Ground state of a quantum graph with two independent loops and six Dirichlet ends

The wires are AB, AD, BC, CG, DE, DF, EG, EH, FH, AO, BO, CO, FO, GO, HO of length 1. On each, the Hamiltonian is −d²/dx². At an end marked O, ψ = 0. At the vertices A to H, ψ is continuous and its outgoing slopes add up to zero. Bound the lowest level λ₁.

Bounds are rounded outwards (lower ones down, upper ones up), and the tabulated energies are rounded up. Gaps come from the printed bounds.

The total length is 15, and every point has two routes to O that share no wire, so rearrangement onto an interval gives λ₁ ≥ π²/225 ≥ 0.0438.

The torsion function w solves −w″ = 1. Its vertex values, named after the vertices, obey Σ(own − neighbour's)/ℓ = Σℓ/2, summed over a vertex's wires, of lengths ℓ:

6A − 2B − 2D = 3
−2A + 6B − 2C = 3
−2B + 6C − 2G = 3
−2A + 6D − 2E − 2F = 3
−2D + 6E − 2G − 2H = 3
−2D + 6F − 2H = 3
−2C − 2E + 6G = 3
−2E − 2F + 6H = 3

So (A, B, C, D, E, F, G, H) = (45, 39, 39, 63, 63, 48, 45, 48)/22.

wire | ℓ | w, with x from the first end | maximum | ∫w | ∫w²
AB | 1 | 45/22 + 5x/22 − x²/2 | 2.071 at x = 5/22 | 1.9924 | 3.97734
AD | 1 | 45/22 + 29x/22 − x²/2 | 63/22 at D | 2.5379 | 6.49800
BC | 1 | 39/22 + x/2 − x²/2 | 1.898 at x = 1/2 | 1.8561 | 3.44635
CG | 1 | 39/22 + 17x/22 − x²/2 | 2.071 at x = 17/22 | 1.9924 | 3.97734
DE | 1 | 63/22 + x/2 − x²/2 | 2.9886 at x = 1/2 | 2.9470 | 8.68602
DF | 1 | 63/22 − 2x/11 − x²/2 | 63/22 at D | 86/33 | 6.83168
EG | 1 | 63/22 − 7x/22 − x²/2 | 63/22 at E | 2.5379 | 6.49800
EH | 1 | 63/22 − 2x/11 − x²/2 | 63/22 at E | 86/33 | 6.83168
FH | 1 | 24/11 + x/2 − x²/2 | 2.307 at x = 1/2 | 2.2652 | 5.13230
AO | 1 | 45/22 − 17x/11 − x²/2 | 45/22 at A | 1.1061 | 1.57342
BO | 1 | 39/22 − 14x/11 − x²/2 | 39/22 at B | 32/33 | 1.20358
CO | 1 | 39/22 − 14x/11 − x²/2 | 39/22 at C | 32/33 | 1.20358
FO | 1 | 24/11 − 37x/22 − x²/2 | 24/11 at F | 1.1742 | 1.77693
GO | 1 | 45/22 − 17x/11 − x²/2 | 45/22 at G | 1.1061 | 1.57342
HO | 1 | 24/11 − 37x/22 − x²/2 | 24/11 at H | 1.1742 | 1.77693

For a positive function, the least value of −w″/w is a lower bound (Barta), so λ₁ ≥ 1/max w ≥ 0.3346. As a trial state, w gives λ₁ ≤ ∫w/∫w² ≈ 27.841/60.987, at most 0.4566.

Grounding one more vertex (ψ = 0 there) gives a lowest level of at most λ₂. The new torsion function peaks at 2.311 for A, 2.640 for B, 2.640 for C, 1.546 for D, 1.546 for E, 2.045 for F, 2.311 for G and 2.045 for H. With D grounded it has A = 87/94, B = 60/47, C = 66/47, E = 66/47, F = 87/94, G = 135/94, H = 60/47 and peaks on CG and on EG, so Barta gives λ₂ ≥ 0.646.

With more digits, the energy of w is 27.84091/60.98657 ≈ 0.456509, and its variance is 15/60.98657 − 0.456509² ≈ 0.037555. Temple's bound is 0.456509 − 0.037555/(0.646 − 0.456509), so λ₁ ≥ 0.2583, no better than Barta's 0.3346. Each further step solves −v″ = w and replaces w by v. The table gives its energy and variance, and Temple's bound both with λ₂ ≥ 0.646 and with λ₂ ≥ 1.11, which an exact count of levels proves.

step | upper | variance | lower, with 0.646 | with 1.11 | smaller gap/upper | time so far
1 | 0.45651 | 0.037555 | 0.2583 | 0.3990 | 13% | <1 ms
2 | 0.4470 | 0.00088 | 0.4425 | 0.4456 | 0.31% | 2 ms
3 | 0.446034 | 0.000112 | 0.44547 | 0.44586 | 0.039% | 4 ms
4 | 0.4458984 | 1.7×10⁻⁵ | 0.445813 | 0.445872 | 0.0059% | 6 ms